Ising model on the 1/5-depleted square lattice, with J₁, J₁′, J₂′, W and h

The infinite 1/5-depleted square lattice consists of the integer points (x, y) with x + 2y not divisible by 5, with metric R² = x² + y². Each site has a spin σ = ±1, and H = Σ J σᵢσⱼ + Σ W σᵢσⱼσₖ − Σ h σᵢ, counting each pair once, with couplings labelled by symmetry class. W acts on every image of the right triangle (1,0), (0,1), (1,1) (1 per site).

class | R² | example | pairs per site
1 | 1 | (1,0) to (2,0) | 1
1′ | 1 | (0,1) to (1,1) | 1/2
2′ | 2 | (1,0) to (2,1), ends share 2 class-1 neighbours | 1/2

Bound the ground-state energy per site, E₀, for (J₁, J₁′, J₂′, W, h) = (3, 1, 1, −1, 6), (4, 2, 4, −2, 5) and (8, 3, 8, 4, 6).

With spatial averages M = ⟨σ⟩, C = ⟨σᵢσⱼ⟩ and T = ⟨σᵢσⱼσₖ⟩, the energy per site is E = J₁C₁ + (1/2)J₁′C₁′ + (1/2)J₂′C₂′ + WT − hM. An inequality that holds in every state of a small cluster can be averaged over all the cluster's symmetry images. That makes it a linear constraint on these moments in any configuration, periodic or not. Below, a, b, c, … are the values on a cluster's sites, in order, and brackets give the classes of their pairs. Each step adds a constraint that the last optimum violates, and minimizes E again. The steps were picked from a wider search, with the final certificate known.

For (3, 1, 1, −1, 6), E = −6M + 3C₁ + (1/2)C₁′ + (1/2)C₂′ − T. Term by term, E ≥ −11 at the moments (M, C₁, C₁′, C₂′, T) = (1, −1, −1, −1, 1).
On the pair a (1,0), b (2,0) [in class 1], L₁ = ⟨(1−a)(1−b)⟩ = 1 − 2M + C₁ ≥ 0. It was −2 at the last optimum; now linear programming gives E ≥ −5 at (1, 1, −1, −1, 1).
On (1,0), (2,1) [in class 2′], L₂ = ⟨(1−a)(1−b)⟩ = 1 − 2M + C₂′ ≥ 0. It was −2, but (0, −1, −1, −1, 1) still reaches −5.
On the right triangle a (1,0), b (2,0), c (1,1) [ab, ac in class 1; bc in 2′], ⟨(a+b+c)²⟩ = 3 + 4C₁ + 2C₂′ ≥ 1, as the sum is odd, so L₃ = 1 + 2C₁ + C₂′ ≥ 0. It was −2; now E ≥ −14/3 at (1/3, −1/3, −1, −1/3, 1).
On (0,1), (1,1) [in class 1′], L₄ = ⟨(1−a)(1−b)⟩ = 1 − 2M + C₁′ ≥ 0. It was −2/3; now E ≥ −13/3 at (1/3, −1/3, −1/3, −1/3, 1).
On (1,0), (0,1), (1,1) [ac in class 1; abc in T], ⟨(1−a)(1−b)(1−c) + (1+a)(1−b)(1+c)⟩ = 2 − 2M + 2C₁ − 2T, so L₅ = 1 − M + C₁ − T ≥ 0. It was −2/3; now E ≥ −11/3 at (1/3, −1/3, −1/3, −1/3, 1/3).
On the square a (1,0), b (2,0), c (1,1), d (2,1) [ab, ac, bd, cd in 1; ad, bc in 2′], ⟨(a+b+c+d−1)²⟩ = 5 − 8M + 8C₁ + 4C₂′ ≥ 1, so L₆ = 1 − 2M + 2C₁ + C₂′ ≥ 0. It was −2/3; now E ≥ −7/2 at (1/2, 0, 0, 0, 1/2).
The certificate is E + 7/2 = (3/2)L₁ + (1/4)L₂ + (1/2)L₄ + L₅ + (1/4)L₆, in which no term is negative. From above, a search of periodic cells suggests σ = −1 only at (0,−1), (−1,0), (1,0), (0,1), with periods (4,−2), (2,4) (16-site cell). Per cell 8 of 16, 4 of 8 and 4 of 8 pairs are antiparallel, which matches the optimum, so E₀ = −7/2.
Relative to the ordering energy (a uniformly random configuration’s energy minus this one’s), 7/2, the gap went 214%, 43%, 43%, 33%, 24%, 4.8%, 0, and dropping one constraint reopens it to 43% (L₁), 14% (L₂), 14% (L₄), 14% (L₅) or 4.8% (L₆). For general couplings the multipliers are (W + h − J₁′ − J₂′)/2 on L₁, (J₂′ + h − 2J₁ − J₁′ − W)/4 on L₂, J₁′/2 on L₄, −W on L₅ and (2J₁ + J₁′ + J₂′ + W − h)/4 on L₆. Varying J₁′ alone, the proof holds for 0 ≤ J₁′ ≤ 2. Below 0 the structure is beaten by σ = +1 everywhere, with moments (1, 1, 1, 1, 1). Above 2 it is beaten by σ = −1 only where x + y ≡ 0 mod 2 (8-site cell), with moments (0, −1, −1, 1, 0).

For (4, 2, 4, −2, 5), E = −5M + 4C₁ + C₁′ + 2C₂′ − 2T. With L₁ to L₆, E ≥ −5 at (0, 0, −1, −1, 1).
On (1,0), (0,1), (1,1) [bc in class 1′; abc in T], ⟨(1−a)(1−b)(1−c) + (1−a)(1+b)(1+c)⟩ = 2 − 2M + 2C₁′ − 2T, so L₇ = 1 − M + C₁′ − T ≥ 0. It was −1; now E ≥ −4 at (0, 0, 0, −1, 1).
On a cluster of 8 sites, optimized weights (not listed), checked on all 2⁸ states, give L₈ = 38 − 20M + 19C₁ + 7C₁′ + 12C₂′ − 32T ≥ 0. It was −6; now E ≥ −23/6 at (1/6, 0, 0, −2/3, 5/6).
The certificate is E + 23/6 = (1/12)L₂ + (11/36)L₅ + (19/12)L₆ + (29/36)L₇ + (1/36)L₈. Take σ = −1 only where 12x − y ≡ 1, 2, 6, 9, 12, 18, 21, 24, 28, 29 mod 30 (24-site cell). Per cell 12 of 24, 6 of 12 and 10 of 12 pairs are antiparallel, which matches the optimum, so E₀ = −23/6.
Relative to the ordering energy, 23/6, the gap went 30%, 4.3%, 0, and dropping one constraint reopens it to 4.3% (L₂), 3.8% (L₅), 22% (L₆), 12% (L₇) or 4.3% (L₈). The simpler choice of σ = −1 only where 4x + 3y ≡ 1, 2, 4, 6, 7, 13, 14, 16, 18, 19 mod 25 (20-site cell) has moments (0, −1/5, −1/5, −3/5, 4/5), so the certificate's nonzero term is L₂ = 2/5, and it lies (1/12)·(2/5) = 1/30 above the lower bound.

For (8, 3, 8, 4, 6), E = −6M + 8C₁ + (3/2)C₁′ + 4C₂′ + 4T. With L₁ to L₈, E ≥ −19/2 at (0, −1, −1, 1, −1).
On the sites of L₇, ⟨(1+a)(1−b)(1−c) + (1+a)(1+b)(1+c)⟩ = 2 + 2M + 2C₁′ + 2T, so L₉ = 1 + M + C₁′ + T ≥ 0. It was −1; now E ≥ −8 at (0, −1, 0, 1, −1).
On the sites of L₅, ⟨(1−a)(1+b)(1−c) + (1+a)(1+b)(1+c)⟩ = 2 + 2M + 2C₁ + 2T, so L₁₀ = 1 + M + C₁ + T ≥ 0. It was −1, but (0, 0, 0, −1, −1) still reaches −8.
On a cluster of 10 sites, optimized weights (not listed), checked on all 2¹⁰ states, give L₁₁ = 88 − 28M + 19C₁ + 13C₁′ + 40C₂′ + 68T ≥ 0. It was −20; now E ≥ −79/10 at (1/5, −1/5, −1/5, −1/5, −1).
The certificate is E + 79/10 = (19/5)L₆ + (287/200)L₉ + (61/200)L₁₀ + (1/200)L₁₁ + (48/25)(1 + T). Take σ = −1 only where 4x + 3y ≡ 1, 2, 7, 12, 13, 18, 23, 24 mod 25 (20-site cell). Per cell 12 of 20, 6 of 10 and 6 of 10 pairs are antiparallel, which matches the optimum, so E₀ = −79/10.
Relative to the ordering energy, 79/10, the gap went 20%, 1.3%, 1.3%, 0, and dropping one constraint reopens it to 25% (L₆), 7.3% (L₉), 1.3% (L₁₀) or 1.3% (L₁₁). The simpler choice of σ = −1 only where 2x − y ≡ 1, 4, 8, 12 mod 15 (12-site cell) has moments (1/3, −1/3, −1/3, 1/3, −1), so the certificate's nonzero term is L₁₁ = 40/3, and it lies (1/200)·(40/3) = 1/15 above the lower bound.

The searches whose results were kept took 0.8 s.